Handy–Bessis bounds for the well 2x⁶ + 0.1x⁴ + x³ − 2x² − 4x

A particle on the whole line has H = ½p² + V, with V = 2x⁶ + 0.1x⁴ + x³ − 2x² − 4x and ħ = m = 1. Bound the lowest level, E₀.

Bounds, including derived ones, are rounded outwards (lower ones down, upper ones up). Widths come from the printed numbers.

The lowest state has no node, so μₜ = ∫xᵗψ dx are the moments of a positive measure. For a test function h, (H − E)h = R with
  R = −0.5h″ + (2x⁶ + 0.1x⁴ + x³ − 2x² − 4x − E)h.
At E = E₀, ∫Rψ dx = 0. Taking h = xᵗ gives
  2μₜ₊₆ + 0.1μₜ₊₄ + μₜ₊₃ − 2μₜ₊₂ − 4μₜ₊₁ − Eμₜ − 0.5t(t − 1)μₜ₋₂ = 0
With μ₀ = 1, in terms of E, μ₁, μ₂, μ₃, μ₄ and μ₅,
  μ₆ = 0.5E + 2μ₁ + μ₂ − 0.5μ₃ − 0.05μ₄
  μ₇ = 0.5Eμ₁ + 2μ₂ + μ₃ − 0.5μ₄ − 0.05μ₅
  μ₈ = (200 − 10E − 40μ₁ − 20μ₂ + 200Eμ₂ + 810μ₃ + 401μ₄ − 200μ₅)/400
  μ₉ = (−100E + 200μ₁ − 10Eμ₁ − 240μ₂ + 80μ₃ + 200Eμ₃ + 820μ₄ + 401μ₅)/400

Their Hankel matrix must be positive. For instance,
  μ₄μ₆ − μ₅² = 0.5Eμ₄ + 2μ₁μ₄ + μ₂μ₄ − 0.5μ₃μ₄ − 0.05μ₄² − μ₅² ≥ 0
Where that fails, some h has R > 0, which the integral above forbids at E₀. At E = −1.7,
  h = x⁶ − 3x⁴ − 3x³ + 4x² + 2.6x + 2.7
  h″ = 30x⁴ − 36x² − 18x + 8
  R = 2x¹² − 5.9x¹⁰ − 5x⁹ + 5.7x⁸ − 2.1x⁷ + 10.5x⁶ + 22.26x⁵ − 13.23x⁴ − 23.6x³ + 9x² + 2.62x + 0.59
R is positive, with minimum 0.27 at x ≈ 0.755. As h > 0 too, the local energy E + R/h exceeds E, and E₀ > −1.7 (Barta).
At E = −0.5,
  h = x⁸ − x⁷ − 5x⁶ + 2x⁵ + 9x⁴ + 3x³ − 3x² − 8x − 3.15
  h″ = 56x⁶ − 42x⁵ − 150x⁴ + 40x³ + 108x² + 18x − 6
  R = 2x¹⁴ − 2x¹³ − 9.9x¹² + 4.9x¹¹ + 14.5x¹⁰ − 0.8x⁹ + 11.4x⁸ + 8.8x⁷ − 60.1x⁶ − 23.8x⁵ + 65.185x⁴ + 6.35x³ − 17.2x² − 0.4x + 1.425
R is positive, with minimum 0.079 at x ≈ 1.07. Here h changes sign at x ≈ −0.473 and 1.41. Kept only where h < 0, so that hR < 0, the test function is a trial state of energy below E, so E₀ < −0.5.
The table has the best bounds found as more moments are used, each with an exactly checked h. Diagonalization guides the search for E. The interval's width is relative to the first excitation energy, E₁ − E₀ ≈ 3.35.

moments up to | matrix size | E₀ | width | seconds
x⁶ | 4 | ≥ −3.5 | — | 0.02
x⁸ | 5 | ≥ −3.5 | — | 0.03
x¹⁰ | 6 | ≥ −2.3 | — | 0.03
x¹² | 7 | [−1.5, 1.1] | 0.78 | 0.04
x¹⁴ | 8 | [−1.5, −0.62] | 0.26 | 0.04
x¹⁶ | 9 | [−1.13, −0.70] | 0.13 | 0.05
x²⁰ | 11 | [−0.989, −0.917] | 0.021 | 0.08
x²⁴ | 13 | [−0.9419, −0.930] | 0.0036 | 0.1
x²⁸ | 15 | [−0.9395, −0.9376] | 5.7×10⁻⁴ | 0.2
x³² | 17 | [−0.93872, −0.93846] | 7.8×10⁻⁵ | 0.2
x⁴⁰ | 21 | [−0.9385435, −0.9385383] | 1.6×10⁻⁶ | 0.4

Any positive factor may multiply both the measure and the test function, which changes the recursion. With moments up to x²⁰, and factors scaled to the diagonalized state's size:

factor | E₀ | width
exp(−0.2x²) | [−0.971, −0.915] | 0.017
exp(−0.5x²) | [−0.953, −0.912] | 0.012
exp(−1.3x²) | [−0.951, −0.930] | 0.0063
exp(−0.13x⁴) | [−0.947, −0.932] | 0.0045
exp(−0.3x⁴) | [−0.9391, −0.9372] | 5.7×10⁻⁴
exp(−0.8x⁴) | ≤ −0.9373 | —

With the factor exp(−0.3x⁴),
  R = −0.5h″ + 1.2x³h′ + (1.28x⁶ + 0.1x⁴ + x³ − 0.2x² − 4x − E)h
  1.28μₜ₊₆ + 0.1μₜ₊₄ + μₜ₊₃ + 0.2(6t − 1)μₜ₊₂ − 4μₜ₊₁ − Eμₜ − 0.5t(t − 1)μₜ₋₂ = 0
At E = −1,
  h = x⁶ − 3.5x⁴ − 3x³ + 3.3x² + 6.24x + 3.56
  h′ = 6x⁵ − 14x³ − 9x² + 6.6x + 6.24
  h″ = 30x⁴ − 42x² − 18x + 6.6
  R = 1.28x¹² − 4.38x¹⁰ − 2.84x⁹ + 10.874x⁸ + 0.1872x⁷ − 13.2132x⁶ + 7.724x⁵ + 7.356x⁴ − 6.4x³ − 1.372x² + x + 0.26
R is positive, with minimum 0.024 at x ≈ 0.690. Also h > 0, so E₀ > −1.
At E = −0.92,
  h = x⁸ − 1.4x⁷ − 5.7x⁶ + 2x⁵ + 16.2x⁴ + 10.5x³ − 13x² − 26.1x − 13.88
  h′ = 8x⁷ − 9.8x⁶ − 34.2x⁵ + 10x⁴ + 64.8x³ + 31.5x² − 26x − 26.1
  h″ = 56x⁶ − 58.8x⁵ − 171x⁴ + 40x³ + 194.4x² + 63x − 26
  R = 1.28x¹⁴ − 1.792x¹³ − 7.196x¹² + 3.42x¹¹ + 28.166x¹⁰ − 7.54x⁹ − 46.4x⁸ + 16.954x⁷ + 24.7096x⁶ − 13.47x⁵ + 2.316x⁴ + 1.68x³ − 1.984x² + 0.008x + 0.2304
R is positive, with minimum 0.021 at x ≈ 0.487. Here h changes sign at x ≈ −1.05 and 1.96, so E₀ < −0.92.

moments up to | E₀ with this factor | width | seconds
x⁶ | ≥ −2.5 | — | 0.02
x⁸ | [−2.3, 2.7] | 1.5 | 0.04
x¹⁰ | [−1.7, −0.2] | 0.45 | 0.03
x¹² | [−0.984, −0.57] | 0.12 | 0.04
x¹⁴ | [−0.984, −0.924] | 0.018 | 0.04
x¹⁶ | [−0.944, −0.9358] | 0.0024 | 0.06
x²⁰ | [−0.9391, −0.9372] | 5.7×10⁻⁴ | 0.09
x²⁴ | [−0.938553, −0.93847] | 2.5×10⁻⁵ | 0.1
x²⁸ | [−0.9385427, −0.9385369] | 1.7×10⁻⁶ | 0.2
x³² | [−0.93854075, −0.93854020] | 1.6×10⁻⁷ | 0.2

Perturbation theory about the oscillator 3.38x², whose lowest state is exp(−1.3x²), multiplies that state by 1 + h₁ + h₂ + …, with
  h₁ = (366600x + 213591x² − 33800x³ − 51285x⁴ − 33800x⁶)/263640
Its partial sums, of the terms as rounded, compare with the best bounds on E₀ as follows.

order | energy term | sum | (sum − nearer bound)/(E₁ − E₀)
0 and 1 | 43047/87880 ≈ 0.4898 | 0.4898 | 0.43
2 | ≈ −1.0435 | −0.5537 | 0.11
3 | ≈ −0.2866 | −0.8403 | 0.029
4 | ≈ −2.9943 | −3.8346 | −0.86
5 | ≈ 38.2471 | 34.4125 | 11

Let E* be the lowest level for V = 2x⁶ + 0.05x⁴ + x³ − 2x² − 4x. With test functions exp(−0.3x⁴) h,
  R = −0.5h″ + 1.2x³h′ + (1.28x⁶ + 0.05x⁴ + x³ − 0.2x² − 4x − E)h
  1.28μₜ₊₆ + 0.05μₜ₊₄ + μₜ₊₃ + 0.2(6t − 1)μₜ₊₂ − 4μₜ₊₁ − Eμₜ − 0.5t(t − 1)μₜ₋₂ = 0
  μ₆ = (100E + 400μ₁ + 20μ₂ − 100μ₃ − 5μ₄)/128
  μ₇ = (100Eμ₁ + 400μ₂ − 100μ₃ − 100μ₄ − 5μ₅)/128
  μ₈ = (12800 − 500E − 2000μ₁ − 100μ₂ + 12800Eμ₂ + 51700μ₃ − 28135μ₄ − 12800μ₅)/16384
At E = −1.02,
  h = x⁶ − 3.6x⁴ − 3x³ + 3.5x² + 6.3x + 3.62
  h′ = 6x⁵ − 14.4x³ − 9x² + 7x + 6.3
  h″ = 30x⁴ − 43.2x² − 18x + 7
  R = 1.28x¹² − 4.558x¹⁰ − 2.84x⁹ + 11.3x⁸ + 0.314x⁷ − 13.7314x⁶ + 8.015x⁵ + 7.509x⁴ − 7.14x³ − 0.754x² + 0.946x + 0.1924
R is positive, with minimum 0.021 at x ≈ 0.682. Also h > 0, so E* > −1.02.
At E = 0,
  h = x⁴ + 2x³ − x² − 4x − 1.6
  h′ = 4x³ + 6x² − 2x − 4
  h″ = 12x² + 12x − 2
  R = 1.28x¹⁰ + 2.56x⁹ − 1.23x⁸ − 4.02x⁷ + 4.502x⁶ + 1.6x⁵ − 14.28x⁴ − 1.6x³ + 10.32x² + 0.4x + 1
R is positive, with minimum 0.22 at x ≈ 1.07. Here h changes sign at x ≈ −0.519 and 1.39, so E* < 0.
Moments up to x³² put E* in [−0.95854479, −0.95854424], and E* − E₀ in [−0.02000459, −0.02000349].